Ground-state bootstrap of two coupled Kerr oscillators with two-photon driving

Bosonic modes a and b have, with no cut-off on the number of quanta,
  H = a†²a² + 0.25(a†² + a²) + 0.5b†²b² + 0.25(a†b† + ab).
Bound its lowest eigenvalue E₀ on both sides.

Bounds, including derived ones, are rounded outwards (lower ones down, upper ones up). Widths and growth factors come from the printed numbers.

Means are taken in a ground state, averaged over (a, b) → (−a, −b) and complex conjugation, so they are real. The equations of motion are
  [a, H] = 2a†a² + 0.5a† + 0.25b†
  [b, H] = b†b² + 0.25a†
Stationarity, ⟨[O, H]⟩ = 0, gives
  O = a²: 4⟨a†a³⟩ + 2⟨a²⟩ + ⟨a†a⟩ + 0.5⟨b†a⟩ + 0.5 = 0
  O = a†b: −2⟨a†b†a²⟩ + ⟨b†²ab⟩ + 0.25⟨a²⟩ − 0.5⟨ab⟩ − 0.25⟨b²⟩ = 0
  O = ab: 2⟨a†a²b⟩ + ⟨b†ab²⟩ + 0.25⟨a†a⟩ + 0.5⟨b†a⟩ + 0.25⟨b†b⟩ + 0.25 = 0
  O = b²: 2⟨b†b³⟩ + 0.5⟨b†a⟩ + ⟨b²⟩ = 0
No operator lowers the ground energy, so ⟨O†[H, O]⟩ ≥ 0:
  O = a: −2⟨a†²a²⟩ − 0.5⟨a²⟩ − 0.25⟨ab⟩ ≥ 0
  O = a†: 2⟨a†²a²⟩ + 0.5⟨a²⟩ + 4⟨a†a⟩ + 0.25⟨ab⟩ ≥ 0
  O = b: −⟨b†²b²⟩ − 0.25⟨ab⟩ ≥ 0
  O = b†: ⟨b†²b²⟩ + 0.25⟨ab⟩ + 2⟨b†b⟩ ≥ 0
  O = a†a: −⟨a²⟩ − 0.25⟨ab⟩ ≥ 0
  O = a†b: 2⟨a†²b†a²b⟩ − ⟨a†b†²ab²⟩ − 0.25⟨a†a²b⟩ + 0.5⟨b†a²b⟩ + 4⟨a†b†ab⟩ + 0.25⟨b†ab²⟩ − ⟨b†²b²⟩ − 0.5⟨ab⟩ ≥ 0

For a short certificate, H equals −0.44 + v†Gv, where the positive pivots of G's Gaussian elimination show that it is a sum of squares:
  v = (b², ab, a², b†b, a†b, a†a, 1), G = [0.375, −0.0106, 0, 0, 0.105, 0, 0; −0.0106, 0.192, 0.0314, −0.105, 0.0096, 0, 0.25; 0, 0.0314, 0.795, −0.0096, 0, 0, 0.25; 0, −0.105, −0.0096, 0.125, 0.0106, −0.11395, −0.08045; 0.105, 0.0096, 0, 0.0106, 0.0359, −0.0314, 0.0314; 0, 0, 0, −0.11395, −0.0314, 0.205, −0.1025; 0, 0.25, 0.25, −0.08045, 0.0314, −0.1025, 0.44], pivots ≈ 0.38, 0.19, 0.79, 0.067, 0.0011, 0.0095, 0.0058
So E₀ ≥ −0.44.

By themselves, squares O†O with O above degree 2 add nothing, since their leading terms can't cancel. They count in the rows that impose both ⟨O†O⟩ ≥ 0 and ⟨O†[H, O]⟩ ≥ 0. The table has the least and greatest ⟨H⟩ that the constraints allow, for all O up to a degree, from exactly checked semidefinite duals. The width between them is relative to 0.189, the best upper bound's gain over the best coherent state, whose energy is about −0.170.

constraints | free moments | lower | upper | width | seconds
squares only | 25 | −0.3617 | none | — | 0.02
both, degree 2 | 35 | −0.3617 | −0.121 | 1.3 | 0.06
both, degree 3 | 76 | −0.358873 | −0.267 | 0.49 | 0.4
both, degree 4 | 138 | −0.358817700 | −0.35881758 | 6.3×10⁻⁷ | 5

A trial state with 30 oscillator states a mode gives E₀ ≤ −0.358817699. With constraints left out at degree 3, each bound's distance from the opposite end of the best interval, [−0.358817700, −0.358817699], grows by the factor in brackets:

restriction | lower | upper
O above degree 2 only annihilates | −0.3617 (×52) | −0.161 (×2.2)
O above degree 2 has at most one creation operator | −0.358915 (×1.8) | −0.183 (×1.9)
no O above degree 2 mixes modes | −0.3614 (×47) | −0.143 (×2.4)
⟨O†[H, O]⟩ ≥ 0 only to degree 2, stationarity kept | −0.358873 (×1.0) | −0.204 (×1.7)
⟨O†O⟩ only to degree 2 | −0.35936 (×9.8) | −0.205 (×1.7)

With ⟨H⟩ at most the trial state's energy, the constraints bound other means, beside uncertified values.

mean of | certified at degree 3 | an optimum with squares only
a†a | [0.6375, 0.6398] | 0.60
b†b | [0.6005, 0.6023] | 0.66
a†²a² | [0.09881, 0.09898] | 0.094
a†² + a² | [−0.53692, −0.53658] | −0.54
a†b + b†a | [0.36657, 0.36754] | 0.39
a†b† + ab | [−1.35968, −1.35911] | −1.38
a†b†ab | [0.6423, 0.6442] | 0.66

The best coherent state, rounded to a = 0.6i and b = 0.5i, gives E₀ ≤ −0.169. On the Fock states |0, 0⟩, |1, 1⟩, |2, 0⟩, |2, 2⟩, |3, 1⟩,
  H = [0, 0.25, 0.25√2, 0, 0; 0.25, 0, 0, 0.5, 0.25√6; 0.25√2, 0, 2, 0, 0.25√3; 0, 0.5, 0, 3, 0; 0, 0.25√6, 0.25√3, 0, 6],
and the vector (−0.86, 1, 0.15, −0.15, −0.11) gives E₀ ≤ −0.3534. The ratio ⟨a†²a²⟩/⟨a†a⟩² is in [0.2413, 0.2436], so the number distribution is narrower than Poisson's. The covariance of a†a and b†b is positive, in [0.2569, 0.2614].